Temple and Schur bounds for Cr₂Ni₂ as a butterfly

Sites 1, 2 are Cr³⁺ (s = 3/2); sites 3, 4 are Ni²⁺ (s = 1). H = Σ J Sᵢ·Sⱼ over 5 bonds (model values, cm⁻¹):
J = 11 on 1–2
J = 10 on 1–3
J = 9 on 1–4
J = 8 on 2–3, 2–4
Bound E(S), the lowest energy of total spin S, and find the ground state's spin.

Bounds are rounded outwards (lower ones down, upper ones up), and the terms of Schur's sum are rounded up. Errors and differences come from the printed numbers.

With S(…) summing spins, H is H₀ = 8 S₂·S(3,4) + 10 S₁·S(2,3,4) plus V = S₁·S₂ − S₁·S₄. If S(3,4) and S(2,3,4) have spins a and b, H₀ has Kambe's levels ε = −4 a(a+1) − b(b+1) + 5 S(S+1) − 33.75. Piece by piece,
  S₁·S₂ ≥ −(3/2)×(3/2 + 1) = −3.75
  −S₁·S₄ ≥ −(3/2)×1 = −1.5
So V ≥ −3.75 − 1.5 = −5.25.

By Weyl, a sector's nth level is at least its nth ε − 5.25; ρ is this bound for n = 2. Its first Kambe state has ⟨H⟩ = η ≥ E, where each bond of V adds J × projection factors × the dot product of the groups it joins. V's squared elements w to other states follow from 6j symbols, and only nonzero ones are listed. Temple gives E ≥ η − Σw/(ρ − η) if η < ρ. The Schur complement gives E ≥ L if L < ρ and Σ w/(ε − 5.25 − L) ≤ η − L.

S = 0, 3 multiplets: (a, b) = (2, 3/2) at ε = −61.5, (1, 3/2) at −45.5, (0, 3/2) at −37.5.
  η = −61.5 + 1×(1/5)×(−15/4) − 1×(2/5)×(−15/4) = −60.75, and ρ = −50.75.
  To (1, 3/2) at −45.5: w = 1
  Temple: E ≥ −60.75 − 1/10 ≥ −60.8500.
  Schur: L = −60.8491 works, as 1/10.0991 ≤ 0.09902 ≤ 0.0991.

S = 1, 7 multiplets: (a, b) = (2, 5/2) at ε = −56.5, (2, 3/2) at −51.5, (2, 1/2) at −48.5, (1, 5/2) at −40.5, …
  η = −56.5 + 1×(13/35)×(−21/4) − 1×(11/35)×(−21/4) = −56.8, and ρ = −56.75.
  To (2, 3/2) at −51.5: w = (2×1 + 1)²×63/200 = 2.835
  To (1, 5/2) at −40.5: w = 189/400 = 0.4725
  To (1, 3/2) at −35.5: w = 63/200 = 0.315
  Temple: E ≥ −56.8 − 3.6225/0.05 ≥ −129.2500, worse than Weyl's −61.75.
  Schur: L = −58.487 works, as 2.835/1.737 + 0.4725/12.737 + 0.315/17.737 ≤ 1.63213 + 0.0371 + 0.01776 = 1.68699 ≤ 1.687.

Diagonalization certifies −60.827223 ≤ E(0) ≤ −60.827222. Errors from that upper end, relative to η − E ≈ −60.75 + 60.827222 = 0.077222, with Schur and Ritz keeping the lowest Kambe states exactly:
  Weyl: ≥ −66.75 (7670%)
  Temple: ≥ −60.8500 (29%)
  1 state: ≥ −60.8491 (28%), ≤ −60.75 (100%)
  2 states: ≥ −60.827286 (0.083%), ≤ −60.82647 (0.97%)

For other spins Weyl gives E(2) ≥ −48.75 from (2, 7/2), E(3) ≥ −18.75 from (2, 7/2), E(4) ≥ 21.25 from (2, 7/2), and no less for the rest. So S = 0 is lowest, by between −58.487 + 60.827222 = 2.340222 and −56.8 + 60.827223 = 4.027223 cm⁻¹.